A local energy with a node for a Coulomb-plus-quadratic potential in three dimensions

(a) A particle in three dimensions has H = −∇² + V with V = r² − 1/r (ħ²/2m = 1). E₀ < E₁ < … are its levels with angular momentum ℓ = 2. Bound the excited level E₁.
(b) As in (a), with V = r² − 2/r.

Bounds are rounded outwards (lower ones down, upper ones up). Gaps and percentages come from the rounded numbers as printed.

(a) Writing ψ = r²Yf(r), with Y a spherical harmonic, makes f a radial function in 7 dimensions, with ∇²f = f″ + 6f′/r and weight r⁶.

Let ξ = P exp(−∫W dr) have one node. States that vanish at ξ's node form a subspace of codimension one, on which Barta's argument works on each side, so E₁ ≥ inf U with U = Hξ/ξ = V + div W − W² + (2WP′ − ∇²P)/P and div W = W′ + 6W/r. W is chosen to cancel the pole, and primes mean d/dr.

Take P = r − 9/5 and W = 25r/27. Then
  2WP′ − ∇²P = 50r/27 − 6/r = (50/27 + 10/(3r))(r − 9/5)
  V + div W − W² = 104r²/729 + 175/27 − 1/r
  U = 104r²/729 + 25/3 + 7/(3r)
  r(U − 2441/243) = 104r³/729 − 416r/243 + 7/3 = (r − 2)²(104r/729 + 416/729) + 37/729 ≥ 0
so E₁ ≥ 2441/243 > 10.04.

Take P = r − 9/5 and W = r − 2/15. Then
  2WP′ − ∇²P = 2r − 4/15 − 6/r = (2 + 10/(3r))(r − 9/5)
  V + div W − W² = 4r/15 + 1571/225 − 9/(5r)
  U = 4r/15 + 2021/225 + 23/(15r)
  r(U − 513/50) = 4r²/15 − 23r/18 + 23/15 = (4/15)(r − 115/48)² + 23/8640 ≥ 0
so E₁ ≥ 513/50 = 10.26.

Upper bound. The eigenvalues of H on any two-dimensional subspace, its Ritz values, lie above E₀ and E₁ in turn. Take φ = r⁴ e^(−4r) and the orthogonal χ = (r − 15/8)φ. Matrix elements are taken as (g, Hh) = ∫(g′h′ + Vgh). Averaging over the normalized φ², ⟨rⁿ⁺¹⟩/⟨rⁿ⟩ = (n + 15)/8, so ⟨1/r²⟩ = 32/91, ⟨1/r⟩ = 4/7, ⟨r⟩ = 15/8, ⟨r²⟩ = 15/4, ⟨r³⟩ = 255/32 and ⟨r⁴⟩ = 2295/128. Then
  (φ, Hφ) = ⟨r² + 16 − 33/r + 16/r²⟩ = 15/4 + 16 − 132/7 + 512/91 = 339/52
  (φ, Hχ) = ⟨r³ − 15r²/8 + 16r − 67 + 655/(8r) − 30/r²⟩ = 255/32 − 225/32 + 30 − 67 + 655/14 − 960/91 = 253/1456
  (χ, Hχ) = ⟨r⁴ − 15r³/4 + 1249r²/64 − 101r + 220 − 12225/(64r) + 225/(4r²)⟩ = 2295/128 − 3825/128 + 18735/256 − 1515/8 + 220 − 12225/112 + 1800/91 = 57865/23296
  ‖χ‖² = ⟨r² − 15r/4 + 225/64⟩ = 15/4 − 225/32 + 225/64 = 15/64
The Ritz values solve (E − 339/52)(E − 11573/1092) = 64009/496860, so E₀ ≤ 4673/546 − √((2227/1092)² + 64009/496860) < 6.49 and E₁ ≤ 4673/546 + √((2227/1092)² + 64009/496860) < 10.63.

So 10.26 ≤ E₁ ≤ 10.63, a gap of 9.1% of the spacing E₁ − E₀ (4.05). Numerically (uncertified) E₁ ≈ 10.436. On the same scale the lower bounds 10.04 and 10.26 miss it by 9.8% and 4.3%, and the upper by 4.8%.

(b) Take P = r − 7/4 and W = 48r/49. Then
  2WP′ − ∇²P = 96r/49 − 6/r = (96/49 + 24/(7r))(r − 7/4)
  V + div W − W² = 97r²/2401 + 48/7 − 2/r
  U = 97r²/2401 + 432/49 + 10/(7r)
  r(U − 48/5) = 97r³/2401 − 192r/245 + 10/7 = (r − 8/3)²(97r/2401 + 45/224) + 3359r²/230496 + 101r/216090 ≥ 0
so E₁ ≥ 48/5 = 9.6.

Upper bound. Take φ = r³ e^(−7r/2) and the orthogonal χ = (r − 13/7)φ. Averaging over the normalized φ², ⟨rⁿ⁺¹⟩/⟨rⁿ⟩ = (n + 13)/7, so ⟨1/r²⟩ = 49/132, ⟨1/r⟩ = 7/12, ⟨r⟩ = 13/7, ⟨r²⟩ = 26/7, ⟨r³⟩ = 390/49 and ⟨r⁴⟩ = 6240/343. Then
  (φ, Hφ) = ⟨r² + 49/4 − 23/r + 9/r²⟩ = 26/7 + 49/4 − 161/12 + 147/44 = 5441/924
  (φ, Hχ) = ⟨r³ − 13r²/7 + 49r/4 − 197/4 + 383/(7r) − 117/(7r²)⟩ = 390/49 − 338/49 + 91/4 − 197/4 + 383/12 − 273/44 = 442/1617
  (χ, Hχ) = ⟨r⁴ − 26r³/7 + 3077r²/196 − 151r/2 + 4387/28 − 6071/(49r) + 1521/(49r²)⟩ = 6240/343 − 10140/343 + 40001/686 − 1963/14 + 4387/28 − 6071/84 + 507/44 = 120137/45276
  ‖χ‖² = ⟨r² − 26r/7 + 169/49⟩ = 26/7 − 338/49 + 169/49 = 13/49
The Ritz values solve (E − 5441/924)(E − 120137/12012) = 15028/53361, so E₀ ≤ 95435/12012 − √((4117/2002)² + 15028/53361) < 5.83 and E₁ ≤ 95435/12012 + √((4117/2002)² + 15028/53361) < 10.07.

So 9.60 ≤ E₁ ≤ 10.07, a gap of 11% of the spacing E₁ − E₀ (4.10). Numerically (uncertified) E₁ ≈ 9.861. On the same scale the lower bound misses it by 6.4%, and the upper by 5.1%.